Bounds without integrals for a particle on the 3-sphere

(a) A particle on the unit 3-sphere has H = −∇² + V with V = cos θ + 6 cos²θ − 10 cos³θ (ħ²/2m = 1), where θ is the angle from a pole. E₀ is its lowest energy. Enclose E₀ between the extremes of local energies.
(b) As in (a), with V = 4 cos θ + 6 cos²θ − 10 cos³θ.
(c) As in (a), with V = 16 cos θ + 6 cos²θ − 10 cos³θ.

Bounds are rounded outwards (lower ones down, upper ones up). Gaps and percentages come from the rounded numbers as printed.

(a) The ground state has no node, so work among functions of θ alone. Here ∇²ψ = ψ″ + 2ψ′ cot θ, with weight sin²θ. With c = cos θ ∈ [−1, 1], V = −10c³ + 6c² + c.

The positive function φ = exp(−∫W dθ) has the local energy U = Hφ/φ = V + div W − W², where div W = W′ + 2W cot θ. Barta's inequality gives E₀ ≥ inf U. If φ has finite energy, its energy is an average of U, so E₀ ≤ sup U too.

With W = ac² sin θ, U = a²c⁶ − a²c⁴ + (5a − 10)c³ + 6c² + (1 − 2a)c, and inf U is largest near a = 0.986. For W = (5c²/4) sin θ,
  div W = 25c³/4 − 5c/2 and W² = 25c⁴/16 − 25c⁶/16
  U = 25c⁶/16 − 25c⁴/16 − 15c³/4 + 6c² − 3c/2
  U + 1/4 = (9/4)(c − 1/3)² + c²(1 − c)[(1 − c)[(25/16)(c + 1)² + 25/16] + 5/8] ≥ 0
so E₀ ≥ −1/4 = −0.25.

With W = (kc² + bc + a) sin θ, U = k²c⁶ + 2bkc⁵ + (2ak + b² − k²)c⁴ + (2ab − 2bk + 5k − 10)c³ + (a² − 2ak − b² + 4b + 6)c² + (−2ab + 3a − 2k + 1)c − a² − b, and inf U is largest near a = 0.498, b = −0.920 and k = 1.74. For W = (7c²/4 − 37c/40 + 1/2) sin θ,
  div W = 35c³/4 − 37c²/10 − 2c + 37/40 and W² = −49c⁶/16 + 259c⁵/80 + 731c⁴/1600 − 37c³/16 + 3769c²/1600 − 37c/40 + 1/4
  U = 49c⁶/16 − 259c⁵/80 − 731c⁴/1600 + 17c³/16 − 89c²/1600 − 3c/40 + 27/40
  U − 33/50 = (c + 2/5)²[(49/16)(c² − 13c/14 + 3/20)² + (7/160)(c − 13/20)² + 43/64000] + c²/128 + (3c/20000 + 91/100000) ≥ 0
so E₀ ≥ 33/50 = 0.66.

The same form can make sup U small instead. For W = (13c²/6 − 5c/3 + 5/6) sin θ,
  div W = 65c³/6 − 20c²/3 − 11c/6 + 5/3 and W² = −169c⁶/36 + 65c⁵/9 − 61c⁴/36 − 40c³/9 + 205c²/36 − 25c/9 + 25/36
  U = 169c⁶/36 − 65c⁵/9 + 61c⁴/36 + 95c³/18 − 229c²/36 + 35c/18 + 35/36
  6/5 − U = (c − 1/5)²[(c + 1)[(1 − c)[(169/36)(c − 37/65)² + 572/225] + 79/750] + 161/2250] + (1636/28125 − 1091c/28125) ≥ 0
so E₀ ≤ 6/5 = 1.2. Here φ is smooth and bounded.

So 0.66 ≤ E₀ ≤ 1.20, a gap of 15% of the zero-point energy (3.70). Numerically (uncertified) E₀ ≈ 0.700. On the same scale the lower bounds −0.25 and 0.66 miss it by 26% and 1.1%, and the upper by 14%.

(b) With c = cos θ ∈ [−1, 1], V = −10c³ + 6c² + 4c.

With W = (bc² + ac) sin θ, U = b²c⁶ + 2abc⁵ + (a² − b²)c⁴ + (−2ab + 5b − 10)c³ + (−a² + 4a + 6)c² + (4 − 2b)c − a, and inf U is largest near a = −0.855 and b = 1.89. For W = (2c² − 4c/5) sin θ,
  div W = 10c³ − 16c²/5 − 4c + 4/5 and W² = −4c⁶ + 16c⁵/5 + 84c⁴/25 − 16c³/5 + 16c²/25
  U = 4c⁶ − 16c⁵/5 − 84c⁴/25 + 16c³/5 + 54c²/25 + 4/5
  U − 4/5 = c²(c + 3/5)²[4(c − 1)² + 4/5] + c²(8c/25 + 54/125) ≥ 0
so E₀ ≥ 4/5 = 0.8.

The same form can make sup U small instead. For W = (2c² − 3c/2) sin θ,
  div W = 10c³ − 6c² − 4c + 3/2 and W² = −4c⁶ + 6c⁵ + 7c⁴/4 − 6c³ + 9c²/4
  U = 4c⁶ − 6c⁵ − 7c⁴/4 + 6c³ − 9c²/4 + 3/2
  3/2 − U = −4c⁶ + 6c⁵ + 7c⁴/4 − 6c³ + 9c²/4 = 4c²(c + 1)(1 − c)(c − 3/4)² ≥ 0
so E₀ ≤ 3/2 = 1.5. Here φ is smooth and bounded.

So 0.80 ≤ E₀ ≤ 1.50, a gap of 42% of the zero-point energy (1.68). Numerically (uncertified) E₀ ≈ 1.200. On the same scale the lower bound misses it by 24%, and the upper by 18%.

(c) With c = cos θ ∈ [−1, 1], V = −10c³ + 6c² + 16c.

With W = (bc + a) sin θ, U = b²c⁴ + (2ab − 10)c³ + (a² − b² + 4b + 6)c² + (−2ab + 3a + 16)c − a² − b, and inf U is largest near a = −2.11 and b = −2.25. For W = (−17c/8 − 17/8) sin θ,
  div W = −17c²/2 − 51c/8 + 17/8 and W² = −289c⁴/64 − 289c³/32 + 289c/32 + 289/64
  U = 289c⁴/64 − 31c³/32 − 5c²/2 + 19c/32 − 153/64
  U + 44/15 = (c + 1/2)²[(289/64)(c − 351/578)² + 2413/36992] + (1/8)(c + 15/16)² + 7/30720 ≥ 0
so E₀ ≥ −44/15 > −2.94.

The same form can make sup U small instead. For W = (−10c/3 − 8/3) sin θ,
  div W = −40c²/3 − 8c + 10/3 and W² = −100c⁴/9 − 160c³/9 + 4c² + 160c/9 + 64/9
  U = 100c⁴/9 + 70c³/9 − 34c²/3 − 88c/9 − 34/9
  −11/6 − U = (c + 3/8)²[(c + 1)(35/3 − 100c/9) + 5/16] + (1/2)(c + 103/144)² + 337/82944 ≥ 0
so E₀ ≤ −11/6 < −1.83. Here φ is smooth and bounded.

So −2.94 ≤ E₀ ≤ −1.83, a gap of 39% of the zero-point energy (2.86). Numerically (uncertified) E₀ ≈ −2.464. On the same scale the lower bound misses it by 17%, and the upper by 22%.